Testing whether energies add for a quartic single well

A particle on the line has H = −d²/dx² + V with V = x⁴ + x³/4 + 9x (ħ²/2m = 1). E₀ is its lowest energy. Let e₁ and e₂ be the corresponding energies with V replaced by V₁ = x⁴/2 + x³/4 and by V₂ = x⁴/2 + 9x. Prove or refute the claim E₀ ≥ e₁ + e₂.

Bounds are rounded outwards (lower ones down, upper ones up). Percentages and bounds on e₁ + e₂ come from the rounded numbers as printed.

Adding the two Hamiltonians counts the kinetic energy twice, so the claim is not automatic. For real W(x), integrating ‖ψ′ + Wψ‖² by parts gives H = A†A + U, with A = d/dx + W and U = V + W′ − W². As A†A ≥ 0, H ≥ inf U, and a number lies under U if the difference can be written with no negative term.

For V₁. Take ψ = φ = e^(−(x + 1/6)²/2), so that ψ′/φ = −x − 1/6. Averaging over the normalized φ², x is Gaussian with mean −1/6 and variance 1/2, so ⟨x⟩ = −1/6, ⟨x²⟩ = 19/36, ⟨x³⟩ = −55/216 and ⟨x⁴⟩ = 1081/1296. Then
  kinetic = ⟨x² + x/3 + 1/36⟩ = 19/36 − 1/18 + 1/36 = 1/2
  potential = ⟨x⁴/2 + x³/4⟩ = 1081/2592 − 55/864 = 229/648
and e₁ ≤ 1/2 + 229/648 = 553/648 < 0.86.

For V₂. Take ψ = φ = e^(−5(x + 3/2)²/4), so that ψ′/φ = −5x/2 − 15/4. Averaging over the normalized φ², x is Gaussian with mean −3/2 and variance 1/5, so ⟨x⟩ = −3/2, ⟨x²⟩ = 49/20 and ⟨x⁴⟩ = 3153/400. Then
  kinetic = ⟨25x²/4 + 75x/4 + 225/16⟩ = 245/16 − 225/8 + 225/16 = 5/4
  potential = ⟨x⁴/2 + 9x⟩ = 3153/800 − 27/2 = −7647/800
and e₂ ≤ 5/4 − 7647/800 = −6647/800 < −8.30.

For V. With W = bx² + a, U = (1 − b²)x⁴ + x³/4 − 2abx² + (2b + 9)x − a², and inf U is largest near a = 1.61 and b = −0.997. For W = 3/2 − 11x²/12,
  W′ = −11x/6 and W² = 121x⁴/144 − 11x²/4 + 9/4
  U = 23x⁴/144 + x³/4 + 11x²/4 + 43x/6 − 9/4
  U + 57/8 = 23x⁴/144 + x³/4 + 11x²/4 + 43x/6 + 39/8 = (23/144)x²(x + 18/23)² + (61/23)(x + 989/732)² + 295/8784 ≥ 0
so E₀ ≥ −57/8 > −7.13.

So e₁ + e₂ ≤ −7.44 < −7.13 ≤ E₀, and the claim is true here. Numerically (uncertified) e₁ ≈ 0.820, e₂ ≈ −8.350 and E₀ ≈ −6.340, so the sum is off by 38% of the zero-point energy (3.11).